Choosing moments to bound the energy of a C₁₀H₆ hydrocarbon with two triangles and one hexagon in the Pariser–Parr–Pople model

The molecule is C₁₀H₆, with the SMILES C=C1c2ccc3c(c21)C3=C. Its 10 carbons, numbered in that order, have one π orbital each, and the 12 bonds are 1–2–…–8, 9–10, 2–8, 3–8, 6–9 and 7–9. The Hamiltonian is H = −t Σ hᵢⱼ + U Σ nᵢ↑nᵢ↓ + Σ Vᵢⱼ(nᵢ − 1)(nⱼ − 1), where hᵢⱼ = Σσ (c†ᵢσ cⱼσ + h.c.) hops along a bond. Here t = 2.4 eV and U = 11.26 eV. The geometry is idealized as flat, with bonds of 1.4 Å, regular rings and radial bonds from the rings. The last sum has each pair of atoms once. At r Å apart, Vᵢⱼ is Ohno's form U/√(1 + (Ur/14.4)²) rounded to 0.01 eV, which at the shortest distances gives 7.59 eV at 1.40 Å, 5.25 eV at 2.425 Å and 4.81 eV at 2.705 Å.

E₀ is the lowest energy of this finite lattice model with 10 π electrons. Which of 10 families of constraints raise a lower bound on it most?

Bounds are rounded outwards (lower ones down, upper ones up), and in the table of candidates, shares between 1.5% and 2% are rounded down. Unless stated otherwise, gaps and percentages come from the printed numbers.

The Hückel levels are −6.430, −4.948, −2.970, −1.115, −0.951, 1.665, 2.029, 3.687, 4.234 and 4.800 eV, so 10 free electrons close a shell below a gap of 2.616 eV, at a total of −32.83 eV. With the interaction, the best determinant found gives E₀ ≤ −22.187 eV, and a Lanczos vector of spin 0 over 63,504 determinants gives E₀ ≤ −23.677 eV. Their difference, 1.490 eV, serves as the correlation energy.

A ground state makes the matrix ⟨A†B⟩ positive semidefinite for A, B in any list of operators, and has ⟨A†(Σnᵢ − 10)⟩ = 0, so the least ⟨H⟩ under these conditions is a lower bound. The first list has 1, cᵢσ, nᵢ, nᵢ↑nᵢ↓, cᵢ↑cᵢ↓, the spins Sᵢ and their adjoints. Averaging over spin rotations and the symmetry (1↔10, 2↔9, 3↔6, 4↔5, 7↔8) leaves 180 unknown moments, and the bound is −32.361 eV. No state has the optimal moments found. They make atom 2 empty, single and double with probabilities p₀ = 0.000, p₁ = 1.000 and p₂ = 0.000, for which Cauchy–Schwarz limits √(⟨h₁₂⟩² + ⟨h₂₃⟩² + ⟨h₂₈⟩²) to √(8p₁)(√p₀ + √p₂) = 0.00, yet they have √(1.708² + 0.694² + 0.688²) = 1.97.

At atom 2 the equations of motion are
  [c₂↑, H] = −2.4c₁↑ − 2.4c₃↑ − 2.4c₈↑ + 11.26n₂↓c₂↑ + φc₂↑,
  [n₂↓c₂↑, H] = 11.26n₂↓c₂↑ + φn₂↓c₂↑ − 2.4(n₂↓c₁↑ − S⁻₂c₁↓ + c†₁↓c₂↑c₂↓) − 2.4(n₂↓c₃↑ − S⁻₂c₃↓ + c†₃↓c₂↑c₂↓) − 2.4(n₂↓c₈↑ − S⁻₂c₈↓ + c†₈↓c₂↑c₂↓),
where φ = 7.59(n₁ − 1) + 7.59(n₃ − 1) + 7.59(n₈ − 1) + 4.68(n₄ − 1) + … is the potential of the other atoms.
They suggest some of these 10 candidates, each taken together with adjoints, spin-rotated images and i ↔ j:
- Hubbard operators: nᵢ↓cᵢ↑ on the 10 atoms
- spin-flip hops: c†ᵢ↑cⱼ↓ on the 12 bonds
- triplet pairs: cᵢ↑cⱼ↑ on the 12 bonds
- spin-dressed electrons: Sᶻᵢcⱼ↑ + S⁻ᵢcⱼ↓ on the 12 bonds
- charge-dressed electrons: nᵢcⱼ↑ on the 12 bonds
- electron triples: cᵢ↑cᵢ↓cⱼ↑ on the 12 bonds
- spin-dressed Hubbard operators: Sᶻᵢ(nⱼ↓ − ½)cⱼ↑ + S⁻ᵢ(nⱼ↑ − ½)cⱼ↓ on the 12 bonds
- distant charge dressings: nᵢcₖ↑ on the 14 pairs i, k two bonds apart
- distant hops: c†ᵢσ cₖσ′ on the 14 pairs i, k two bonds apart
- three-site density matrices: ρ ⪰ 0 on the 16 connected triples

Each round tries every candidate left. The table gives the share of the remaining gap that it closes, and the best is kept. A row ends when its family is kept. We stop after six rounds. Figures for sets whose bounds aren't printed use unrounded values.

candidate | round 1 | round 2 | round 3 | round 4 | round 5 | round 6
Hubbard operators | 53% | 30% | 15% | 44% | 49%
spin-flip hops | 8% | 6% | <0.1% | 0% | 0% | 0%
triplet pairs | 0% | 6% | 0% | 0% | 0% | 0%
spin-dressed electrons | 0% | 31%
charge-dressed electrons | 41% | 15% | 22%
electron triples | 0% | 6% | 4% | 3% | 1% | 0%
spin-dressed Hubbard operators | 0% | 11% | 12% | 8% | 9% | 14%
distant charge dressings | 3% | 2% | 4% | 47%
distant hops | 2% | 3% | 1.8% | 1.7% | 0.4% | 4%
three-site density matrices | 54%

round | added | moments | largest block | seconds for the kept set | E₀ ≥ | gap/correlation energy
1 | three-site density matrices | 764 | 10 | 1.2 | −27.639 | 266%
2 | spin-dressed electrons | 923 | 17 | 1.4 | −26.408 | 183%
3 | charge-dressed electrons | 1266 | 29 | 3.6 | −25.806 | 143%
4 | distant charge dressings | 1942 | 43 | 9.1 | −24.797 | 75%
5 | Hubbard operators | 2170 | 48 | 12 | −24.248 | 38%
6 | spin-dressed Hubbard operators | 2952 | 60 | 22 | −24.170 | 33%

The spin-dressed electrons work together with the three-site density matrices: they raise the bound by under 0.001 eV in round 1, but by 1.231 eV in round 2. Once the three-site density matrices are in, the gain from charge-dressed electrons falls from 3.549 eV to 0.590 eV. Leaving one family out of the final set multiplies its gap by 1.07 (three-site density matrices), 1.52 (spin-dressed electrons), 3.7 (charge-dressed electrons), 2.3 (distant charge dressings), 2.1 (Hubbard operators) and 1.16 (spin-dressed Hubbard operators).

Here are some uncertified moments of the optima found, beside the symmetry-averaged trial state's.

moment | round 1 | round 2 | round 6 | trial state
⟨n₁⟩ | 1.079 | 1.081 | 1.082 | 1.091
⟨n₂⟩ | 0.996 | 0.985 | 0.998 | 0.999
⟨n₃⟩ | 0.930 | 0.936 | 0.938 | 0.939
⟨n₄⟩ | 1.003 | 1.018 | 1.014 | 1.008
⟨n₇⟩ | 0.993 | 0.980 | 0.968 | 0.963
⟨n₁↑n₁↓⟩ | 0.181 | 0.199 | 0.197 | 0.207
⟨n₂↑n₂↓⟩ | 0.169 | 0.180 | 0.194 | 0.192
⟨n₃↑n₃↓⟩ | 0.108 | 0.151 | 0.176 | 0.181
⟨n₄↑n₄↓⟩ | 0.149 | 0.201 | 0.203 | 0.206
⟨n₇↑n₇↓⟩ | 0.122 | 0.174 | 0.188 | 0.192
⟨h₁₂⟩ | 1.584 | 1.577 | 1.617 | 1.672
⟨h₂₃⟩ | 0.820 | 0.765 | 0.662 | 0.608
⟨h₂₈⟩ | 0.763 | 0.752 | 0.660 | 0.612
⟨h₃₄⟩ | 1.353 | 1.311 | 1.221 | 1.246
⟨h₃₈⟩ | 0.940 | 0.982 | 1.101 | 1.139
⟨S₁·S₂⟩ | −0.428 | −0.354 | −0.387 | −0.408
⟨S₂·S₃⟩ | −0.124 | −0.066 | −0.054 | −0.042
⟨S₂·S₈⟩ | −0.099 | −0.065 | −0.052 | −0.042
⟨S₃·S₄⟩ | −0.345 | −0.210 | −0.210 | −0.208

The mean occupations per one-electron orbital, each rounded on its own, are:

level | round 1 | round 2 | round 6 | trial state
−6.430 | 1.997 | 1.991 | 1.986 | 1.985
−4.948 | 1.997 | 1.996 | 1.978 | 1.967
−2.970 | 1.972 | 1.977 | 1.955 | 1.953
−1.115 | 1.923 | 1.889 | 1.858 | 1.885
−0.951 | 1.956 | 1.892 | 1.818 | 1.872
1.665 | 0.029 | 0.104 | 0.147 | 0.110
2.029 | 0.079 | 0.082 | 0.126 | 0.086
3.687 | 0.029 | 0.025 | 0.063 | 0.068
4.234 | 0.016 | 0.027 | 0.049 | 0.058
4.800 | 0.002 | 0.017 | 0.019 | 0.017

With the multipliers checked in interval arithmetic, the families kept give −24.170 ≤ E₀ ≤ −23.677 eV. For the plain Hubbard model on the same graph, in units of t, here is the bracket with the first list and Hubbard operators, and the share of it that one more family closes.

model | Hubbard, U = 1t | Hubbard, U = 2t | Hubbard, U = 4t
E₀ ≤ | −11.306 | −9.304 | −6.362
E₀ ≥ | −11.432 | −9.756 | −7.478
spin-flip hops | 0% | 0% | 0%
triplet pairs | 0% | 0% | 0%
spin-dressed electrons | 63% | 65% | 64%
charge-dressed electrons | 32% | 27% | 22%
electron triples | 0% | 0% | 0%
spin-dressed Hubbard operators | 21% | 23% | 28%
distant charge dressings | 10% | 7% | 3%
distant hops | 0% | 0% | 0%
three-site density matrices | 9% | 16% | 22%